Two electrons on a 4-sphere, between two solvable couplings

Two electrons on the surface of a 4-sphere in ℝ⁵ have H = −½(∇₁² + ∇₂²) + V, with V = 10/r along the chord r, for unit radius. For a radius of 10 bohr the energy is E/100 hartree. E is the lowest level of symmetry ¹Fᵉ, whose states are functions of r times (ζ₁z₂ − ζ₂z₁)(ζ₁² − ζ₂²), with ζ = x + iy.

Bounds are rounded outwards (lower ones down, upper ones up), and λ's fraction of the way between the solvable couplings is rounded down. Relative errors come from the printed numbers.

Write the state as f(r) times the free state with orbital momenta 1 and 3. On f, H = 11 + K + V, and means ⟨…⟩ have the weight r⁷(4 − r²)³ on [0, 2]. Here Krᵏ = ¼k(k + 14) rᵏ − k(k + 6) rᵏ⁻². With V = λ/r and ε = E − 11, f = Σcₖrᵏ needs k(k + 6)cₖ = λcₖ₋₁ + [¼(k − 2)(k + 12) − ε]cₖ₋₂, with c₀ = 1.

To end at degree 1 the series needs ε = 15/4, and then c₁ = (1/7)λ and c₂ = −15/64 + (1/112)λ². The largest zero of c₂, λ² = 105/4, λ ≈ 5.123475, gives the nodeless ground state f ≈ 1 + 0.7319r.

To end at degree 2 the series needs ε = 8, and then c₁ = (1/7)λ, c₂ = −1/2 + (1/112)λ² and c₃ = −(31/756)λ + (1/3024)λ³. The largest zero of c₃, λ² = 124, λ ≈ 11.13553, gives likewise f ≈ 1 + 1.591r + 0.6071r².

ε(λ) is concave, being a minimum of linear functions, and λ = 10 lies at least 0.81112 of the way from 5.123475 to 11.13553, so ε ≥ 15/4 + 0.81112 × 17/4 ≥ 7.197. The two exact states, used as trial states, give the tangents 15/4 + 4.876525 × 0.719204 ≤ 7.2573 and 8 − 1.13553 × 0.695776 ≤ 7.2100, whose slopes are their means of 1/r.

At λ = 10 itself, take ε = 6.95, the best from a scan, and stop at degree 2, working with exact coefficients and rounding only for display:
f ≈ 1 + (10/7)r + 0.45848r²
(K + V − 6.95)f ≈ 0.01339r + 0.4814r².
Both are positive, so Barta gives ε ≥ 6.95.

⟨Krᵏ⟩ = 0 and ⟨r⟩ = 1792/1287 give ⟨r²⟩ = 2, ⟨r³⟩ = 7168/2431 and ⟨r⁴⟩ = 40/9. So Barta's unrounded f has ⟨f²⟩ ≈ 15.691, mean 6.95 + 0.257901 and variance 0.00158. The series ends at degree 3 with one change of sign at λ ≈ 5.922, where the second level is therefore at least 51/4, and it rises with λ, so Temple subtracts 0.00158/(51/4 − 7.207901).

Against the estimate ε ≈ 7.20772144 from 14 powers:
method | ε | relative error
chord | ≥ 7.197 | 0.15%
series of degree 2 | ≥ 6.95 | 3.6%
Temple | ≥ 7.20761 | 0.0015%
better tangent | ≤ 7.2100 | 0.032%
mean of Barta's f | ≤ 7.20791 | 0.0026%
Hence 18.20761 ≤ E ≤ 18.20791.